Consistent marginals for the spin-1 XXZ bond-alternating chain with a staggered field along z

Each cell n ∈ ℤ has spins aₙ and bₙ of length 1 (ħ = 1), and

H = Σₙ [−(aˣₙbˣₙ + aʸₙbʸₙ) − 3 aᶻₙbᶻₙ + bˣₙaˣₙ₊₁ + bʸₙaʸₙ₊₁ + 3 bᶻₙaᶻₙ₊₁ + 0.5 aᶻₙ − 0.5 bᶻₙ].

Bound the ground-state energy per cell, e, by requiring a cluster's density matrix to look translation invariant.

Gaps and percentages come from the printed, rounded numbers, unless stated otherwise.

On the consecutive sites a₁, b₁, a₂, sharing each term equally among its copies gives

K = −(aˣ₁bˣ₁ + aʸ₁bʸ₁) − 3 aᶻ₁bᶻ₁ + bˣ₁aˣ₂ + bʸ₁aʸ₂ + 3 bᶻ₁aᶻ₂ + (1/4) (aᶻ₁ + aᶻ₂) − (1/2) bᶻ₁,

whose translates add up to H. The lowest sectors of K begin at −5.698 for total Sᶻ = −1 (6 states), −4.300 for 0 (7) and −6.652 for 1 (6). So e ≥ −6.652 (bounds are verified and rounded outwards). Averaged over translations, the true state has the same reduced density matrix (marginal) on a₁ and a₂, and minimizing ⟨K⟩ under that condition raises the bound to −6.126. To see what matters, each row below requires one more operator to have the same mean on all its copies in the cluster. Each was picked for its gain and simplicity, from up to 13 tried at that step.

operator | copies' means in the previous optimal density matrix | e ≥ | part of the full gain so far
aᶻₙ | 1.00, −0.98 | −6.173 | 91%
(aᶻₙ)² | 0.999, 0.970 | −6.126 | 100%

The multipliers of these conditions add terms that cancel between translates. Rounded, they give the certificate

K′ = −(aˣ₁bˣ₁ + aʸ₁bʸ₁) − 3 aᶻ₁bᶻ₁ + bˣ₁aˣ₂ + bʸ₁aʸ₂ + 3 bᶻ₁aᶻ₂ + 0.5 aᶻ₁ − 0.5 bᶻ₁ + 2.25 (aᶻ₁)² − 2.25 (aᶻ₂)².

On |1, −1, −1⟩, |0, 0, −1⟩, |0, −1, 0⟩, |−1, 1, −1⟩, |−1, 0, 0⟩, |−1, −1, 1⟩ the matrix is [[7, −1, 0, 0, 0, 0], [−1, −2.25, 1, −1, 0, 0], [0, 1, 0.5, 0, −1, 0], [0, −1, 0, −1, 1, 0], [0, 0, −1, 1, 1.75, 1], [0, 0, 0, 0, 1, −6]]. The lowest sectors of K′ begin at −6.1333 for total Sᶻ = −1, −6.106 for 0 and −6.117 for 1. So e ≥ −6.134. The last row's −6.126 uses the multipliers before rounding, in a separate certificate.

On a₁…b₂, equal shares give −6.1852, and equal marginals on a₁b₁ and a₂b₂ give −6.1212.

operator | copies' means in the previous optimal density matrix | e ≥ | part of the full gain so far | lost if only this row is dropped (from unrounded values)
(aᶻₙ)² | 1.000, 0.967 | −6.1528 | 51% | 74%
aᶻₙbᶻₙ | 0.952, 0.975 | −6.1311 | 85% | 31%
aᶻₙ | −0.97, 0.94 | −6.1248 | 94% | 5%
(aᶻₙ)²bᶻₙ | −0.006, 0.006 | −6.1219 | 99% | 5%

Rounded, the multipliers of these conditions give

K″ = −0.5 (aˣ₁bˣ₁ + aʸ₁bʸ₁) − 0.5 (aˣ₂bˣ₂ + aʸ₂bʸ₂) − 2.89 aᶻ₁bᶻ₁ − 0.11 aᶻ₂bᶻ₂ + bˣ₁aˣ₂ + bʸ₁aʸ₂ + 3 bᶻ₁aᶻ₂ + 0.555 aᶻ₁ − 0.055 aᶻ₂ − 0.25 bᶻ₁ − 0.25 bᶻ₂ + 2.51 (aᶻ₁)² − 2.51 (aᶻ₂)² − 0.31 (aᶻ₁)²bᶻ₁ + 0.31 (aᶻ₂)²bᶻ₂.

The lowest sectors of K″ begin at −6.063 for total Sᶻ = −2, −6.12264 for −1 and −6.12332 for 0. So e ≥ −6.1234. The last row's −6.1219 uses the multipliers before rounding, and the full −6.1212 uses all the conditions, in separate certificates.

Matrix-product states of bond dimension χ give e ≤ −6.11279 (χ = 2), −6.114994 (χ = 4) and −6.114995 (χ = 8 to 32). The best product state found has −6.000000, so the correlation energy is about 0.114995. The table's three lower bounds impose no condition, equal means for the terms of H, and equal marginals. The gap from the third to −6.114995 is given relative to the correlation energy.

best cluster tried of each length | states | no condition | terms of H | marginals | gap | time
a₁b₁a₂ | 27 | −6.652 | −6.173 | −6.126 | 9.6% | 0.4 s
a₁…b₂ | 81 | −6.1852 | −6.171 | −6.1212 | 5.4% | 0.09 s
a₁…a₃ | 243 | −6.305 | −6.1162 | −6.11533 | 0.29% | 0.3 s
a₁…b₃ | 729 | −6.147 | −6.11566 | −6.115083 | 0.077% | 2 s

Hence −6.115083 ≤ e ≤ −6.114995. The lower bound comes from the marginals on a₁…b₃, by a separate certificate that is not printed. On a₁…b₃, operators outside H close 87% of the gap left at −6.11566.

uncertified mean | optimum on 3 spins | on 6 | trial state
aˣₙbˣₙ + aʸₙbʸₙ | 0.011 | 0.005 | 0.005
aᶻₙbᶻₙ | 0.967 | 0.973 | 0.973
bˣₙaˣₙ₊₁ + bʸₙaʸₙ₊₁ | −0.255 | −0.231 | −0.231
bᶻₙaᶻₙ₊₁ | −0.983 | −0.986 | −0.986
aᶻₙ | −0.008 | −0.003 | −0.003
bᶻₙ | 0.008 | 0.003 | 0.003
(aᶻₙ)² | 0.984 | 0.986 | 0.986

With coefficient g on O = −aᶻₙ + bᶻₙ, equal marginals within a₁…b₃ and freshly optimized trial states with χ ≤ 16 give:

g | e ≥ | e ≤ | product state | gap | ⟨O⟩ at the optimum | in the trial state
−0.25 | −6.11398 | −6.11387 | −6.00000 | 0.097% | 0.003 | 0.003
−0.5 | −6.115083 | −6.114995 | −6.000000 | 0.077% | 0.006 | 0.006
−0.75 | −6.117003 | −6.116922 | −6.000000 | 0.069% | 0.009 | 0.009
−1 | −6.119826 | −6.119742 | −6.000000 | 0.070% | 0.013 | 0.013
−1.5 | −6.12884 | −6.12872 | −6.00000 | 0.093% | 0.024 | 0.023